Quantum free energy of a curved valley at T = 1/2

With ħ and Boltzmann's constant 1, H = (p_x² + p_y²)/2 + V on the whole plane, and V = (1/2)x² + (1/2)y² + (1/4)(x² − 2y)². Bound F = −T ln Z, where Z = tr e^(−H/T).

Bounds are rounded outwards (lower ones down, upper ones up), and the gaps between them come from the printed numbers, unless stated otherwise.

Expanded, V = (1/4)x⁴ − x²y + (1/2)x² + (3/2)y².

Take a Gaussian state centred at (0, 1/10) with covariances [2/5, 0; 0, 3/10] in position and [9/11, 0; 0, 10/11] in momentum. By Wick, ⟨x⁴⟩ = 12/25, ⟨x²y⟩ = 1/25, ⟨x²⟩ = 2/5 and ⟨y²⟩ = 31/100, so ⟨H⟩ = 19/22 + 3/25 − 1/25 + 1/5 + 93/200 = 3539/2200. The covariances' product has eigenvalues (n + ½)² = 3/11, 18/55, and those Bose occupations give the entropy S = Σ[(n + 1)ln(n + 1) − n ln n] ≈ 0.3713. Any state has ⟨H⟩ − TS ≥ F (Gibbs–Bogoliubov), so F ≤ 1.4230.

Oscillator states |n,m⟩ of frequencies 4/3 and 5/3 about (0, 1/6) have ⟨H⟩ ≈ 0.21094n² + 1.1276n + 1.7333m + 1.4721, whose lowest values are 1.472, 2.811, 3.205, 4.544, 4.571, 4.939. By Peierls's inequality their Boltzmann factors sum to at most Z, so all those with n, m ≤ 17 together give F ≤ 1.4221.

From below, V = (5/8)x² + (1/2)y² − (1/4)y − 1/64 + P with P = (1/4)(x² − 2y − 1/4)² ≥ 0. Dropping P lowers every level, and leaves a harmonic well with floor −3/64 at (0, 1/4) and ω² = 1, 5/4. The floor plus Σ T ln(2 sinh(ω/2T)), about −0.0469 + 0.4273 + 0.5025, gives F ≥ 0.8829.

Golden–Thompson, tr e^(A+B) ≤ tr e^A e^B, puts F above its classical value: Z ≤ (T/2π) ∫e^(−V/T). The first factor is 0.07958, and interval arithmetic puts the integral at most 1.6672, so F ≥ 1.0099.

Jensen's inequality for paths about their centroid (Feynman–Hibbs) smears V with variance 1/(12T) = 1/6 into (1/4)x⁴ − x²y + (3/4)x² + (3/2)y² − (1/6)y + 17/48. The same formula then bounds Z from below, with an integral of at least 0.72708, so F ≤ 1.4249.

Another split, picked for its gap in a larger basis, is V = (5/4)x² + (1/2)y² − (3/2)y − 9/16 + P with P = (1/4)(x² − 2y − 3/2)². Now keep P, and let Π project on the harmonic well's states of few quanta. The levels of ΠHΠ bound F from above. Replacing P by the smaller PΠ(ΠPΠ)⁻¹ΠP (Bazley–Fox) bounds it from below, and changes only finitely many harmonic levels, so the rest sum exactly. Gaps are relative to the estimated mean energy above V's minimum, Δ ≈ 1.62.
quanta | states | F ≥ | F ≤ | gap/Δ | time
1 | 3 | 0.773 | 2.404 | 101% | <0.01 s
2 | 6 | 1.181 | 1.638 | 28% | <0.01 s
4 | 15 | 1.372 | 1.410 | 2.3% | <0.01 s
6 | 28 | 1.3838 | 1.3885 | 0.29% | 0.01 s
8 | 45 | 1.38513 | 1.38599 | 0.053% | 0.01 s
12 | 91 | 1.385369 | 1.385382 | 0.00080% | 0.03 s
16 | 153 | 1.3853721 | 1.3853726 | 3.1×10⁻⁵% | 0.08 s
With 28 states the first levels lie in [1.447, 1.449], [2.678, 2.689], [3.07, 3.12], [4.14, 4.21], [4.19, 4.30], [4.71, 4.86]. With the first split, 45 states would leave an unrounded gap of 0.044% of Δ. That split's harmonic bound beats the first row's lower bound.

These are the bounds on F over a range of temperatures, with each simple method's parameters chosen anew.
T | harmonic: F ≥ | classical: F ≥ | 153 states | Gaussian: F ≤ | Peierls: F ≤ | Hibbs: F ≤
1 | 0.156 | 0.685 | [0.908, 0.909] | 1.008 | 1.004 | 0.917
1/2 | 0.882 | 1.009 | [1.385, 1.386] | 1.423 | 1.423 | 1.425
1/4 | 1.009 | 0.842 | [1.445, 1.446] | 1.471 | 1.470 | 1.639
1/8 | 1.019 | 0.591 | [1.447, 1.448] | 1.472 | 1.469 | 2.241